A particle in a wavy disc with the harmonics 1 and 3

A hard wall follows (0.8ρ cos t, ρ sin t), with ρ = 1 + 0.3 cos t + 0.05 cos 3t. Bound the lowest eigenvalue λ of the continuum −∇² inside.

Bounds, including those on the sums u and v, are rounded outwards (lower ones down, upper ones up). Percentages come from the printed bounds.

The area is 0.837π, so Faber–Krahn gives λ ≥ 6.909. In polar coordinates, these two sums solve −∇²ψ = k²ψ exactly, for k = 2.65 and 2.7:

u = J₀(2.65r) + 0.82 J₁(2.65r) cos θ − 0.32 J₂(2.65r) cos 2θ + 0.26 J₃(2.65r) cos 3θ − 0.23 J₄(2.65r) cos 4θ
v = J₀(2.7r) + 0.9 J₁(2.7r) cos θ − 0.33 J₂(2.7r) cos 2θ + 0.24 J₃(2.7r) cos 3θ − 0.19 J₄(2.7r) cos 4θ

Along the part of the wall that symmetry doesn't repeat, with each term rounded to four decimals and left out if that gives zero:

t | r, θ | u on the wall | v on the wall
0° | 1.080, 0.0° | −0.2098 + 0.3187 − 0.1541 + 0.0739 − 0.0263 = 0.0024 | −0.2303 + 0.3328 − 0.1597 + 0.0706 − 0.0230 = −0.0096
15° | 1.080, 18.5° | −0.2097 + 0.3023 − 0.1230 + 0.0418 − 0.0072 = 0.0042 | −0.2302 + 0.3156 − 0.1275 + 0.0399 − 0.0063 = −0.0085
30° | 1.076, 35.8° | −0.2060 + 0.2607 − 0.0485 − 0.0220 + 0.0208 = 0.0050 | −0.2266 + 0.2724 − 0.0503 − 0.0210 + 0.0182 = −0.0073
45° | 1.066, 51.3° | −0.1947 + 0.2058 + 0.0337 − 0.0648 + 0.0228 = 0.0028 | −0.2156 + 0.2156 + 0.0349 − 0.0619 + 0.0199 = −0.0071
60° | 1.049, 65.2° | −0.1771 + 0.1431 + 0.0988 − 0.0674 + 0.0038 = 0.0012 | −0.1985 + 0.1504 + 0.1027 − 0.0644 + 0.0034 = −0.0064
75° | 1.030, 77.9° | −0.1549 + 0.0744 + 0.1378 − 0.0399 − 0.0150 = 0.0024 | −0.1768 + 0.0785 + 0.1434 − 0.0382 − 0.0132 = −0.0063
90° | 1.000, 90.0° | −0.1200 + 0.1487 − 0.0206 = 0.0081 | −0.1424 + 0.1550 − 0.0180 = −0.0054
105° | 0.946, 102.1° | −0.0519 − 0.0851 + 0.1305 + 0.0335 − 0.0114 = 0.0156 | −0.0751 − 0.0911 + 0.1365 + 0.0322 − 0.0100 = −0.0075
120° | 0.859, 114.8° | 0.0690 − 0.1871 + 0.0849 + 0.0440 + 0.0020 = 0.0128 | 0.0458 − 0.2025 + 0.0892 + 0.0423 + 0.0017 = −0.0235
135° | 0.745, 128.7° | 0.2381 − 0.2962 + 0.0244 + 0.0292 + 0.0068 = 0.0023 | 0.2165 − 0.3238 + 0.0258 + 0.0283 + 0.0060 = −0.0472
150° | 0.632, 144.2° | 0.4119 − 0.3832 − 0.0278 + 0.0064 + 0.0033 = 0.0106 | 0.3936 − 0.4220 − 0.0295 + 0.0062 + 0.0029 = −0.0488
165° | 0.550, 161.5° | 0.5355 − 0.4289 − 0.0566 − 0.0083 − 0.0007 = 0.0410 | 0.5202 − 0.4743 − 0.0602 − 0.0081 − 0.0006 = −0.0230
180° | 0.520, 180.0° | 0.5787 − 0.4411 − 0.0646 − 0.0126 − 0.0020 = 0.0584 | 0.5647 − 0.4884 − 0.0688 − 0.0122 − 0.0017 = −0.0064

A fine grid with a bound on the second derivative proves u ≥ 0.0011 and v ≤ −0.0053 on the whole wall. As v(0) = 1, a nodal domain of v lies inside, so λ ≤ 2.7² = 7.29. If u were negative somewhere inside, that nodal domain would have the level 2.65², and so by Faber–Krahn an area of at least 0.8235π. For r ≤ 0.15, |Jₘ(x)| ≤ (x/2)ᵐ/m! gives u ≥ J₀(0.3975) − 0.170 > 0. The remaining area 0.8145π is too small. So u is positive, and by Barta λ ≥ 2.65² = 7.0225. Linear programs for the coefficients, which must leave a margin for the gaps in the grid, give:

highest order | lower | upper | gap/upper | time
0 | 4.95 | none found | – | 0.1 s
1 | 5.78 | 8.16 | 29% | 0.3 s
2 | 6.64 | 7.54 | 12% | 0.2 s
4 | 7.03 | 7.23 | 2.8% | 0.4 s
7 | 7.096 | 7.168 | 1.0% | 0.5 s
11 | 7.121 | 7.142 | 0.29% | 1.0 s
17 | 7.1279 | 7.1356 | 0.11% | 1.4 s

The best lower bound, 7.1279, beats Faber–Krahn by 3.2%.